Temple's inequality by Wick ordering in three dimensions

(a) A particle in three dimensions has H = −∇² + V with V = 2x⁴ + x²y² + y⁴/10 + y²z²/10 + 4y² + 4z² (ħ²/2m = 1). E₀ is its lowest energy. Enclose E₀ from the mean and variance of H in a Gaussian.
(b) As in (a), with V = 2x⁴ + x²y² + y⁴/2 + y²z²/10 + 4y² + 4z².
(c) As in (a), with V = 2x⁴ + x²y² + 2y⁴ + y²z²/10 + 4y² + 4z².

Bounds are rounded outwards (lower ones down, upper ones up), and energy variances are rounded up. Gaps and percentages come from the rounded numbers as printed.

(a) The ground state is unchanged by every reversal of coordinates that keeps V; let E₁ be the next such level. With V₀ = 4x² + 4y² + 4z²,
  V − V₀ = 2(x² − 1)² + y⁴/10 + x²y² + y²z²/10 − 2
V₀'s first such excited state is the one that grows as x² times its Gaussian, at 2 + 2 + 2 + 4 + 4 = 14, so E₁ ≥ 14 − 2 = 12 = ρ. If E₁ ≥ ρ, then (H − E₀)(H − ρ) ≥ 0, so a state of mean energy η < ρ and variance σ² gives Temple's bounds η − σ²/(ρ − η) ≤ E₀ ≤ η.

If a Gaussian φ² gives x the variance α, the Wick powers :x²: = x² − α, :x³: = x³ − 3αx and :x⁴: = x⁴ − 6αx² + 3α² are orthogonal, with ⟨(:xⁿ:)²⟩ = n!αⁿ. Mixed powers are their products. In them, the constant term of Hφ/φ is η and the rest gives σ².

Take φ = e^(−x² − y² − z²), with variances (1/4, 1/4, 1/4). Then
  Hφ/φ = 2x⁴ + x²y² + y⁴/10 + y²z²/10 − 4x² + 6
    = 2:x⁴: + :x²y²: + (1/10):y⁴: + (1/10):y²z²: − (3/4):x²: + (17/40):y²: + (1/40):z²: + 437/80
  σ² = 2²(3/32) + (1/64) + (1/10)²(3/32) + (1/10)²(1/64) + (3/4)²(1/8) + (17/40)²(1/8) + (1/40)²(1/8) ≤ 0.485
with 77% of that from :x⁴:. So η = 437/80 and E₀ ≥ 437/80 − 0.485/(12 − 437/80) > 5.388.

So 5.388 ≤ E₀ ≤ 5.463, a gap of 1.4% of the zero-point energy. Numerically (uncertified) E₀ ≈ 5.4278. On the same scale the lower bound misses it by 0.73%, and the upper by 0.65%.

(b) With V₀ = 4x² + 4y² + 4z²,
  V − V₀ = 2(x² − 1)² + y⁴/2 + x²y² + y²z²/10 − 2
V₀'s first such excited state is the one that grows as x² times its Gaussian, at 2 + 2 + 2 + 4 + 4 = 14, so E₁ ≥ 14 − 2 = 12 = ρ.

Take φ = e^(−x² − y² − z²), with variances (1/4, 1/4, 1/4). Then
  Hφ/φ = 2x⁴ + x²y² + y⁴/2 + y²z²/10 − 4x² + 6
    = 2:x⁴: + :x²y²: + (1/2):y⁴: + (1/10):y²z²: − (3/4):x²: + (41/40):y²: + (1/40):z²: + 443/80
  σ² = 2²(3/32) + (1/64) + (1/2)²(3/32) + (1/10)²(1/64) + (3/4)²(1/8) + (41/40)²(1/8) + (1/40)²(1/8) ≤ 0.616
with 61% of that from :x⁴:. So η = 443/80 and E₀ ≥ 443/80 − 0.616/(12 − 443/80) > 5.442.

Take φ = e^(−x² − 9y²/8 − z²), with variances (1/4, 2/9, 1/4). Then
  Hφ/φ = 2x⁴ + x²y² + y⁴/2 + y²z²/10 − 4x² − 17y²/16 + 25/4
    = 2:x⁴: + :x²y²: + (1/2):y⁴: + (1/10):y²z²: − (7/9):x²: − (29/240):y²: + (1/45):z²: + 2983/540
  σ² = 2²(3/32) + (1/81) + (1/2)²(128/2187) + (1/10)²(1/81) + (7/9)²(1/8) + (29/240)²(8/81) + (1/45)²(1/8) ≤ 0.48
with 78% of that from :x⁴:. So η = 2983/540 and E₀ ≥ 2983/540 − 0.48/(12 − 2983/540) > 5.449.

So 5.449 ≤ E₀ ≤ 5.525, a gap of 1.4% of the zero-point energy. Numerically (uncertified) E₀ ≈ 5.4909. On the same scale the lower bounds 5.442 and 5.449 miss it by 0.89% and 0.76%, and the upper bounds 5.538 and 5.525 by 0.86% and 0.62%.

(c) With V₀ = 4x² + 4y² + 4z²,
  V − V₀ = 2(x² + y²/4 − 1)² + (15/8)(y² + 4/15)² + y²z²/10 − 32/15
V₀'s first such excited state is the one that grows as x² times its Gaussian, at 2 + 2 + 2 + 4 + 4 = 14, so E₁ ≥ 14 − 32/15 > 59/5 = ρ.

Take φ = e^(−x² − 3y²/2 − z²), with variances (1/4, 1/6, 1/4). Then
  Hφ/φ = 2x⁴ + x²y² + 2y⁴ + y²z²/10 − 4x² − 5y² + 7
    = 2:x⁴: + :x²y²: + 2:y⁴: + (1/10):y²z²: − (5/6):x²: − (109/40):y²: + (1/60):z²: + 1381/240
  σ² = 2²(3/32) + (1/144) + 2²(1/54) + (1/10)²(1/144) + (5/6)²(1/8) + (109/40)²(1/18) + (1/60)²(1/8) ≤ 0.956
with 43% of that from :y²:. So η = 1381/240 and E₀ ≥ 1381/240 − 0.956/(59/5 − 1381/240) > 5.596.

Take φ = e^(−x² − 5y²/4 − z²), with variances (1/4, 1/5, 1/4). Then
  Hφ/φ = 2x⁴ + x²y² + 2y⁴ + y²z²/10 − 4x² − 9y²/4 + 13/2
    = 2:x⁴: + :x²y²: + 2:y⁴: + (1/10):y²z²: − (4/5):x²: + (17/40):y²: + (1/50):z²: + 143/25
  σ² = 2²(3/32) + (1/100) + 2²(24/625) + (1/10)²(1/100) + (4/5)²(1/8) + (17/40)²(2/25) + (1/50)²(1/8) ≤ 0.634
with 59% of that from :x⁴:. So η = 143/25 and E₀ ≥ 143/25 − 0.634/(59/5 − 143/25) = 85359/15200 > 5.615.

So 5.615 ≤ E₀ ≤ 5.720, a gap of 1.8% of the zero-point energy. Numerically (uncertified) E₀ ≈ 5.6804. On the same scale the lower bounds 5.596 and 5.615 miss it by 1.5% and 1.2%, and the upper bounds 5.755 and 5.720 by 1.3% and 0.70%.